How much frustration a ferromagnet on a bond-depleted triangular lattice survives, J = (−1, −1, −0.25, J₄)

Spins 1/2 sit on an infinite triangular lattice with 2/9 of its bonds removed. Its 2D cell has nine sites (A, B1 to B6, C1, C2), and C2(1,0) is C2 shifted by (1,0) cells. Each cell's 21 bonds form four symmetry classes:
class 1, J₁ = −1: B1–C2(1,0), B2–C1, B3–C2(0,1), B4–C1(0,−1), B5–C1(−1,0), B6–C2 (making three-arm stars)
class 2, J₂ = −1: B1–B5(1,−1), B2–B6(1,0), B3–B4(0,1) (making dimers)
class 3, J₃ = −0.25: A–B1, A–B2, A–B3, A–B4, A–B5, A–B6 (making six-arm stars)
class 4, J₄ > 0: B1–B2, B1–B4, B2–B3, B3–B5, B4–B6, B5–B6 (making hexagons)
H = Σ J Sᵢ·Sⱼ counts each bond once, with ħ = 1. Bound J₄*, the largest J₄ at which the fully polarized state is a ground state.

Bounds are rounded outwards (lower ones down, upper ones up). Gaps and percentages come from the printed bounds.

Let p₁, p₂, p₃, p₄ average the singlet projector Π = 1/4 − S·S by class. A cell's energy exceeds the polarized state's by 6p₁ + 3p₂ + 1.5 p₃ − 6J₄p₄. Three spins obey aΠ₁₂ + bΠ₂₃ ≥ Π₁₃/(1/a + 1/b) for a, b > 0, like conductances in series. The path B1–A–B2 spans a class-4 bond. Sharing each ferromagnetic coupling among that path's symmetry copies gives 1/8 to each of its two class-3 bonds. So J₄* ≥ 1/(2 × 8) = 1/16.

To test a magnon, tilt the spins by small angles proportional to u = 3, 1, 11, −3, −3, 1, 11, 5, 5 on A, B1, B2, B3, B4, B5, B6, C1, C2, changing sign with each step along the second axis. A bond's Π is then proportional to (Δu)², and by class Σ(Δu)² is 2 × 2² + 2 × 4² + 2 × 6² = 112, 2² + 6² = 40, 2 × 2² + 2 × 6² + 2 × 8² = 208 and 2 × 4² + 2 × 10² + 2 × 14² = 624. So J₄* ≤ (112 + 40 + 0.25 × 208)/624 = 17/52 < 0.327.

Each of these optimized states lies below the polarized one for J₄ over its entry, by interval arithmetic.
state | J₄* ≤
18 unentangled spins, repeated by (1,0) (1,−2), with p₄ = 0.09 | 0.352
one 14-site and one 13-site cluster, repeated by (1,0) (1,−3), with p₄ = 0.26 | 0.358
one 14-site and one 13-site cluster joined by six 4-site gates, repeated by (1,0) (1,−3), with p₄ = 0.42 | 0.352
A search for compact bound states of two, three or four magnons found none that beats one magnon.

Spread the coefficients of 6p₁ + 3p₂ + 1.5 p₃ − 6J₄p₄ over a cluster to make an operator W, perhaps with added terms whose weights cancel over equivalent places. If W ≥ 0, then summing its symmetry copies shows that no state lies below the polarized one, so J₄* ≥ J₄. Here are six of 50 clusters tried with tuned weights, each the best trade-off of bound and simplicity in its size range, except V, picked as a weaker contrast:
I, B1 with its five neighbours and one further site: B1, A, B2, B4, B5(1,−1), C2(1,0), B3(1,−1)
II, B1 with its five neighbours and three further sites: B1, A, B2, B4, B5(1,−1), C2(1,0), C1(0,−1), B3(1,−1), B6(1,0)
III, a class-1 bond with its six neighbours and three further sites: B1, C2(1,0), B2, A, B6(1,0), B5(1,−1), B3(1,−1), B4, C1(0,−1), B4(1,0), B6
IV, a square with eight of its nine neighbours and one further site: B1, B2, B6(1,0), C2(1,0), A, B5(1,−1), B3(1,−1), B4(1,0), A(1,0), B5(1,0), C1, B4, C1(0,−1)
V, C1 with its three neighbours and nine further sites: C1, B2, B4(0,1), B5(1,0), B3, B1(0,1), B6(1,0), A, A(1,0), A(0,1), B1, B3(1,0), B6(0,1)
VI, a class-2 bond with its eight neighbours and four further sites: B1, B5(1,−1), C1(0,−1), C2(1,0), B4, B3(1,−1), A, A(1,−1), B2, B6(1,−1), B2(0,−1), B6(1,0), B3(0,−1), B4(1,0)
The table has the best J₄ at which a search by Newton's method certified each, to 0.001, with the number of free weights in brackets.
cluster | sites | equal weights | tuned weights | added pair terms | added four-site terms | gap relative to 0.327 | seconds
I | 7 | 0.083 | 0.229 (5) | 0.261 (7) | none free | 20% | 0.4
II | 9 | 0.218 | 0.267 (9) | 0.289 (18) | 0.295 (62) | 9.8% | 6
III | 11 | 0.171 | 0.278 (13) | 0.294 (29) | not run | 10% | 8
IV | 13 | 0.223 | 0.285 (17) | 0.300 (50) | not run | 8.3% | 60
V | 13 | 0.103 | 0.262 (3) | 0.302 (6) | not run | 7.6% | 18
VI | 14 | 0.232 | 0.285 (8) | 0.303 (21) | not run | 7.3% | 19

At J₄ = 0.28, number the sites of VI from 1 to 14 and share out these weights evenly:
Π, class 1, total 6: 2.21 over 1–4, 2–3; 2.16 over 3–5, 4–6; 1.63 over 3–11, 4–12
Π, class 2, total 3: 1.28 over 1–2; 0.59 over 5–13, 6–14; 1.13 over 9–12, 10–11
Π, class 3, total 1.5: 0.64 over 1–7, 2–8; 0.43 over 5–7, 6–8; 0.43 over 7–9, 8–10
Π, class 4, total −1.68: −0.82 over 1–5, 2–6; −0.64 over 1–9, 2–10; −0.22 over 11–13, 12–14
Interval Cholesky factorization proves W ≥ 0.0036 outside the polarized multiplet, where it vanishes, so J₄* ≥ 0.28. The table's 0.285 comes from a separate certificate at that J₄, with the weights tuned to seven decimals.

The best lower bound is the table's entry for VI with added pair terms, whose certificate isn't printed. So 0.303 ≤ J₄* ≤ 0.327. Cluster VI closes 91% of the distance from 0.0625 to 0.327. No state tried beats the single magnon's 0.327, but the bounds leave room for one.